The one-dimensional soft-Coulomb model of He₂

Four electrons on a continuous line repel by w(r) = 1/√(r² + 0.5625), in atomic units. Fixed nuclei of charges 2 and 2 at x = −3 and 3 attract each with v(x) = −2/√((x + 3)² + 0.5625) − 2/√((x − 3)² + 0.5625). E is the lowest singlet, and E′ the lowest triplet. Nuclear repulsion is not included.

Bounds, including those on v and orbital energies, are rounded outwards (lower ones down, upper ones up). Gaps come from the printed numbers.

Cutting the line at ±16 with Neumann conditions can only lower E, and v ≥ −0.259 outside. With one, two, three or four electrons out there, their repulsion dropped and the rest bounded as below, the energy is at least −5.451 − 0.259 = −5.710, −4.305 − 2 × 0.259 = −4.823, −2.241 − 3 × 0.259 = −3.018 or −4 × 0.259 = −1.036. So a lower bound for |x| < 16 holds on the whole line, up to −5.710.

At the nuclei, v(3) = −2/√36.5625 − 8/3 = −2.997. Inside the cuts, orbitals 1 to 8 have energies of at least −2.241, −2.238, −1.342, −1.210, −0.914, −0.705, −0.538, −0.425. Dropping w gives E ≥ −2 × 2.241 − 2 × 2.238 = −8.958.

A preliminary trial state gives E ≤ −6.38. Bazley's inequality w ≥ P[P(w + c)⁻¹P]⁻¹P − c holds for any projection P and shift c > 0. If P keeps the orbital products with energy under the cutoff −6.38 + 6c, all others stay at or above −6.38, and a finite matrix gives the bound. Projected singly, the pairs in the orbitals (1,1,2,2), even or odd under exchange, would trade means for harmonic means:
pair | number | ⟨w⟩ | 1/⟨1/(w + 0.02)⟩ − 0.02
(1,1) even | 1 | 0.572 | 0.292
(1,2) odd | 3 | 0.573 − 0.399 ≈ 0.174 | 0.169
(1,2) even | 1 | 0.573 + 0.399 ≈ 0.972 | 0.870
(2,2) even | 1 | 0.575 | 0.291
First order is about −8.958 + 0.572 + 3 × 0.174 + 0.972 + 0.575 ≈ −6.317. The cutoff −6.26 keeps 64 singlets and gives −6.448. The best trial state's main configurations in the first eight orbitals have these uncertified weights.
orbitals | energy | in that matrix's lowest state | in the best trial state
(1,1,2,2) | −2 × 2.241 − 2 × 2.238 = −8.958 | 0.9576 | 0.9408
(1,2,2,5) | −2.241 − 2 × 2.238 − 0.914 = −7.631 | 0.0163 | 0.0202
(1,1,2,6) | −2 × 2.241 − 2.238 − 0.705 = −7.425 | 0.0089 | 0.0121
(1,1,2,4) | −2 × 2.241 − 2.238 − 1.210 = −7.930 | 0.0057 | 0.0054
(1,2,3,4) | −2.241 − 2.238 − 1.342 − 1.210 = −7.031 | 0.0032 | 0.0050
(1,1,2,8) | −2 × 2.241 − 2.238 − 0.425 = −7.145 | 0.0015 | 0.0022
(1,1,4,4) | −2 × 2.241 − 2 × 1.210 = −6.902 | 0.0009 | 0.0015
all others | – | 0.0059 | 0.0128

Rayleigh–Ritz with walls at ±16 gives upper bounds, and gaps are relative to w's effect, 2.56.
c | cutoff | Neumann states | lower | upper | gap | time
0.02 | −6.26 | 64 | −6.448 | −6.385 | 2.5% | 0.12 s
0.15 | −5.48 | 212 | −6.425 | −6.392 | 1.3% | 0.21 s
0.3 | −4.58 | 648 | −6.412 | −6.395 | 0.66% | 0.59 s
So −6.412 ≤ E ≤ −6.395. Removing electrons in turn (the least spin is lowest, by Lieb–Mattis) leaves He₂⁺ in [−5.4476, −5.4428], costing 0.9474 to 0.9692, then He₂²⁺ in [−4.30480, −4.30478], costing 1.13800 to 1.14282, then He₂³⁺ in [−2.24030, −2.24029], costing 2.06448 to 2.06451.

The same method encloses the other state.
state | bound without w (inside the cuts) | main orbitals and weight | lower | upper | minus E
lowest triplet | −8.062 | (1,1,2,3), 53% | −5.812 | −5.797 | [0.583, 0.615]

Moving the two nuclei gives:
distance | nuclear repulsion | that plus E | E′ − E
5 | 4w(5) = 0.7911 | [−5.748, −5.731] | [0.578, 0.621]
5.5 | 4w(5.5) = 0.7206 | [−5.750, −5.732] | [0.575, 0.619]
6 | 4w(6) = 0.6615 | [−5.751, −5.733] | [0.583, 0.615]
6.5 | 4w(6.5) = 0.6113 | [−5.752, −5.734] | [0.570, 0.617]
7.5 | 4w(7.5) = 0.5307 | [−5.760, −5.732] | [0.565, 0.623]